Quantum bond vibrations in a C₂₈H₁₆²⁺ skeleton with seven six-membered rings

In a Su–Schrieffer–Heeger model without Coulomb terms, 26 π electrons in all, each of spin ½, move on 28 carbon atoms, bonded along 1–2–3–4–5–6–7–8–9–10–11–12–13–14–15–16–17–18–19–20–21–22–1, 3–20, 6–19, 7–16, 8–13, 11–28–27–26–25–12, 14–23–24–25. The one-electron matrix h has −t on each of the 34 bonds, and each t is the coordinate of its own untruncated oscillator, with the potential (t − 1)²/κ and the quantum ω. In units of an unstrained bond's hopping, κ = 0.8 and ω = 0.05. Enclose the ground energy E, counted from the free oscillators' zero-point energy.

Bounds are rounded outwards (lower ones down, upper ones up), and both terms of a bond's energy are rounded so as to lower it. The tables' gaps come from the printed numbers.

At t = 1, det(x + h) = (x − 1)²(x + 1)²(x²⁴ − 32x²² + 444x²⁰ − 3519x¹⁸ + 17666x¹⁶ − 58853x¹⁴ + 132443x¹² − 200857x¹⁰ + 200934x⁸ − 126798x⁶ + 46591x⁴ − 8613x² + 576). The occupied Hückel levels are −2.609, −2.413, −2.125, −1.841, −1.748, −1.557, −1.388, −1.307, −1.095, −1.000, −1.000, −0.815, −0.586, which before rounding give −38.969. A Lewis structure that doubles 1–22, 2–3, 4–5, 6–19, 7–16, 8–13, 9–10, 11–28, 12–25, 14–15, 17–18, 20–21, 23–24, at t = 1.8, gives E ≤ −13·2.8 = −36.4.

At any geometry the electrons' energy is at least −tr|X| − 2μ, with X = h − μ, and tr|X| ≤ tr(A + XA⁻¹X)/2 for every matrix A > 0. That is quadratic in the t's, so H lies above a set of softened harmonic oscillators. For μ = 0 and a diagonal A, each atom adds −A/2. A bond gains −ct², with c the mean of 1/A on its two atoms, and its ground energy is −c/(1 − κc) + (ω/2)(√(1 − κc) − 1).
A = 2.4, as in McClelland's bound, gives E ≥ −28·1.2 − 34(0.625 + 0.0046) = −55.0064. Better, take A = 2.2 on the 16 atoms with two bonds and 2.6 on the twelve atoms with three bonds:
nine bonds of type 2–2: c = 5/11, 1 − κc = 7/11, energy −0.7143 − 0.0051
14 bonds of type 2–3: c = 60/143, 1 − κc = 95/143, energy −0.6316 − 0.0047
eleven bonds of type 3–3: c = 5/13, 1 − κc = 9/13, energy −0.5556 − 0.0042
So E ≥ −(16·2.2 + 12·2.6)/2 − 9·0.7194 − 14·0.6363 − 11·0.5598 = −54.7406.

From above, relaxing the bonds to t = 1 + κp, with p the bond order, moves the levels to −3.74, −3.49, −3.09, −2.69, −2.58, −2.34, −2.04, −1.87, −1.63, −1.49, −1.46, −1.23, −0.97, at an elastic cost of 9.151. From the unrounded levels, that determinant gives E ≤ −48.087, and mixing in states with one phonon and one electron–hole pair gives E ≤ −48.155 (40 ms). The unrounded levels' HOMO–LUMO gap goes from 0.208 to 0.451. The tables give upper minus lower bound relative to the upper bound's gain over Hückel, here 9.186. The choice A = |X|, with μ at the Fermi level, makes the inequality exact at one geometry. At the relaxed one its diagonal is 2.03, 1.97, 2.30, 1.97, 1.99, 2.27, 2.19, 2.26, 1.98, 1.94, 2.32, 2.26, 2.26, 2.31, 1.81, 2.33, 1.94, 2.00, 2.24, 2.28, 1.98, 2.03, 1.95, 1.95, 2.31, 1.91, 2.07, 1.89. The first two rows are worked above, and the last bound is a separate certificate with a full matrix A.
A | E ≥ | gap
a number | −55.0064 | 75%
by number of bonds | −54.7406 | 72%
|X| with every t ≈ 1.46 | no bound: the oscillators are unstable | undefined
|X| at the relaxed geometry | no bound: the oscillators are unstable | undefined
optimized (0.1 s) | −48.458 | 3.3%

The optimized A leaves frequencies of 0.31 to 0.81 times ω. Against the determinant it loses 0.371, 8.3% of that in the potential's minimum and 91.7% in zero-point energy, while the phonon admixture gains 0.068. Uncertified:
bonds | Hückel p | relaxed t | mean t in the lower bound
1–2 | 0.69 | 1.56 | 1.56
1–22 | 0.63 | 1.49 | 1.49
2–3 | 0.59 | 1.47 | 1.46
3–4 | 0.50 | 1.36 | 1.38
3–20 | 0.54 | 1.45 | 1.43
4–5 | 0.76 | 1.65 | 1.61
5–6 | 0.53 | 1.37 | 1.40
6–7 | 0.55 | 1.47 | 1.43
6–19 | 0.50 | 1.41 | 1.41
7–8 | 0.44 | 1.31 | 1.35
7–16, 11–12 | 0.53 | 1.42 | 1.41
8–9 | 0.61 | 1.50 | 1.47
8–13 | 0.51 | 1.41 | 1.41
9–10 | 0.66 | 1.52 | 1.54
10–11 | 0.56 | 1.45 | 1.43
11–28 | 0.54 | 1.42 | 1.43
12–13 | 0.54 | 1.44 | 1.43
12–25 | 0.52 | 1.41 | 1.41
13–14 | 0.52 | 1.42 | 1.41
14–15 | 0.49 | 1.37 | 1.40
14–23 | 0.58 | 1.48 | 1.45
15–16 | 0.58 | 1.50 | 1.48
16–17 | 0.52 | 1.38 | 1.39
17–18 | 0.71 | 1.60 | 1.58
18–19 | 0.58 | 1.44 | 1.44
19–20 | 0.47 | 1.37 | 1.36
20–21 | 0.59 | 1.46 | 1.46
21–22 | 0.69 | 1.57 | 1.55
23–24 | 0.64 | 1.51 | 1.54
24–25 | 0.59 | 1.48 | 1.45
25–26 | 0.50 | 1.38 | 1.40
26–27 | 0.69 | 1.56 | 1.55
27–28 | 0.64 | 1.51 | 1.52

one change | range of relaxed t | E ≥, relaxed A | E ≥, optimized A | E ≤ | gap
ω = 0.03 | as above | unstable | −48.319 | −48.129 | 2.1%
ω = 0.3 | as above | unstable | −49.895 | −48.430 | 15%
ω = 0.5 | as above | unstable | −50.872 | −48.603 | 24%
ω = 1 | as above | unstable | −53.057 | −48.939 | 41%
κ = 0.1 | 1.04 to 1.08 | −40.165 | −40.164 | −40.117 | 4.1%
κ = 0.2 | 1.09 to 1.16 | −41.358 | −41.354 | −41.265 | 3.9%
κ = 0.3 | 1.13 to 1.23 | −42.549 | −42.541 | −42.413 | 3.7%
κ = 1.2 | 1.44 to 2.00 | unstable | −53.214 | −52.759 | 3.3%
κ = 1.5 | 1.53 to 2.28 | unstable | −56.833 | −56.220 | 3.6%